A particle in a polyiamond of 31 triangles

·· ▲A ▼B ▲C ▼D ▲E ·· ·· ··
▲F ▼G ▲H ▼I ▲J ▼K ▲L ▼M ▲N
▼O ▲P ▼Q ▲R ▼S ▲T ▼U ▲V ▼W
▲X ▼Y ▲Z ▼a ▲b ▼c ▲d ▼e ··

These equilateral triangles of side 1 are joined along their common edges. Bound the lowest eigenvalue λ₁ of the continuum −∇² with hard walls. How much must be known about the higher levels?

Bounds are rounded outwards (lower ones down, upper ones up), and the tabulated levels μ are rounded down and Ritz values up. Gaps come from the printed bounds.

The area is 31√3/4, so Faber–Krahn gives λ₁ ≥ 1.353. Along the three lattice directions, chord lengths ℓ are at most (5, 4, 4) in H, I, J, K, Q, R and S; (4, 4, 4) in a; (5, 4, 3) in G, L, P, T, U and V. Each chord costs at least π²/ℓ², |∇ψ|² is 2/3 of the three squared derivatives' sum, and no triangle, listed or not, has a smaller Σ1/ℓ² than the first, so λ₁ ≥ (2π²/3)(1/25 + 1/16 + 1/16) ≥ 1.085.

Crouzeix–Raviart functions are linear on each triangle and match only at edge midpoints. Their lowest level μ obeys μu = 16u − 4s, where s sums u over the other edges of an edge's two triangles. By Collatz–Wielandt, the largest s/u for any positive u on the 39 inner edges bounds μ from below:

edge | u | s | s/u ≤
AB | 14 | 25 + 26 = 51 | 3.643
AG | 25 | 14 + 25 + 51 = 90 | 3.600
BC | 26 | 14 + 27 + 53 = 94 | 3.616
CD | 27 | 26 + 53 + 18 = 97 | 3.593
CI | 53 | 26 + 27 + 67 + 73 = 193 | 3.642
DE | 18 | 27 + 37 = 64 | 3.556
EK | 37 | 18 + 66 + 51 = 135 | 3.649
FG | 25 | 25 + 15 + 51 = 91 | 3.640
FO | 15 | 25 + 29 = 54 | 3.600
GH | 51 | 25 + 25 + 67 + 67 = 184 | 3.608
HI | 67 | 53 + 51 + 67 + 73 = 244 | 3.642
HQ | 67 | 51 + 67 + 55 + 71 = 244 | 3.642
IJ | 73 | 53 + 67 + 66 + 80 = 266 | 3.644
JK | 66 | 37 + 73 + 80 + 51 = 241 | 3.652
JS | 80 | 73 + 66 + 78 + 75 = 292 | 3.650
KL | 51 | 37 + 66 + 31 + 51 = 185 | 3.628
LM | 31 | 51 + 51 + 11 = 113 | 3.646
LU | 51 | 51 + 31 + 61 + 42 = 185 | 3.628
MN | 11 | 31 + 9 = 40 | 3.637
NW | 9 | 11 + 20 = 31 | 3.445
OP | 29 | 15 + 55 + 34 = 104 | 3.587
PQ | 55 | 67 + 29 + 34 + 71 = 201 | 3.655
PY | 34 | 29 + 55 + 16 + 23 = 123 | 3.618
QR | 71 | 67 + 55 + 78 + 59 = 259 | 3.648
RS | 78 | 80 + 71 + 59 + 75 = 285 | 3.654
Ra | 59 | 71 + 78 + 32 + 34 = 215 | 3.645
ST | 75 | 80 + 78 + 61 + 54 = 273 | 3.640
TU | 61 | 51 + 75 + 54 + 42 = 222 | 3.640
Tc | 54 | 75 + 61 + 32 + 28 = 196 | 3.630
UV | 42 | 51 + 61 + 20 + 21 = 153 | 3.643
VW | 20 | 9 + 42 + 21 = 72 | 3.600
Ve | 21 | 42 + 20 + 14 = 76 | 3.620
XY | 16 | 34 + 23 = 57 | 3.563
YZ | 23 | 34 + 16 + 32 = 82 | 3.566
Za | 32 | 59 + 23 + 34 = 116 | 3.625
ab | 34 | 59 + 32 + 32 = 123 | 3.618
bc | 32 | 54 + 34 + 28 = 116 | 3.625
cd | 28 | 54 + 32 + 14 = 100 | 3.572
de | 14 | 21 + 28 = 49 | 3.500

So μ ≥ 16 − 4×201/55 = 76/55, from PQ. Liu's bound 1/λ₁ ≤ 1/μ + (0.1893h)² allows for what such functions miss on triangles of side h. With h = 1 it gives λ₁ ≥ 1.316. From above, take a continuous piecewise linear ψ with these values on the lattice with h = 1/2, where dots lie on the wall:

         ·   ·   ·   ·   ·
       ·   4   6   7   5   ·
     ·   6  11  13  12   8   ·   ·   ·
   ·   6  13  17  18  16  11   6   3   ·
 ·   4  11  17  20  20  17  12   7   3   ·
   ·   7  13  18  19  18  15  10   5   ·
     ·   7  12  15  15  13  10   5   ·
   ·   2   5   7   8   8   6   4   ·
 ·   ·   ·   ·   ·   ·   ·   ·   ·

With Σψ² = 6389 and Σψψ′ = 17355 over neighbouring pairs, λ₁ ≤ 32(19167 − 17355)/(19167 + 17355) ≤ 1.588. On finer meshes, the same two methods give:

h | edges | μ | lower | upper | gap/upper | time
1/2 | 171 | 1.501 | 1.481 | 1.580 | 6.3% | 20 ms
1/4 | 714 | 1.5196 | 1.514 | 1.543 | 1.9% | 40 ms
1/8 | 2916 | 1.52544 | 1.5241 | 1.5326 | 0.55% | 0.1 s
1/16 | 11784 | 1.5273 | 1.5269 | 1.5296 | 0.18% | 1.1 s (also bounding λ₂ to λ₅)

The finest mesh also proves λ₂ ≥ ρ = 3.24. For a normalized trial state u of energy Λ < ρ and a field σ with div σ = −Λu, let η² = ∫|σ − ∇u|². Lehmann–Goerisch gives 1/λ₁ ≤ 1/Λ + ρη²/(Λ²(ρ − Λ)).

degree | triangles | η² | lower | upper Λ | gap/upper | time
2 | 124 | 0.0034 | 1.5244 | 1.5309 | 0.42% | 30 ms
4 | 124 | 0.00055 | 1.5275 | 1.5286 | 0.072% | 40 ms
2 | 180, graded | 0.00070 | 1.5275 | 1.5289 | 0.092% | 30 ms
4 | 236, graded | 3.04×10⁻⁶ | 1.5282188 | 1.52822462 | 0.00038% | 60 ms

Keep degree 4 without grading, whose lowest Ritz values are 1.52858, 3.251, 4.307 and 5.756. With n states, ρ must bound level n + 1 and exceed the n-th of these.

n | source of ρ | ρ | λ₁ ≥ | gap/1.52858
1 | two equal discs (Krahn–Szegő) | 2.70 | 1.5273 | 0.084%
1 | h = 1/2 | 3.08 | 1.5274 | 0.077%
1 | h = 1/4 | 3.20 | 1.5275 | 0.071%
1 | h = 1/16 | 3.24 | 1.5275 | 0.071%
2 | h = 1/16 | 4.29 | 1.52772 | 0.056%
4 | h = 1/16 | 6.81 | 1.52787 | 0.046%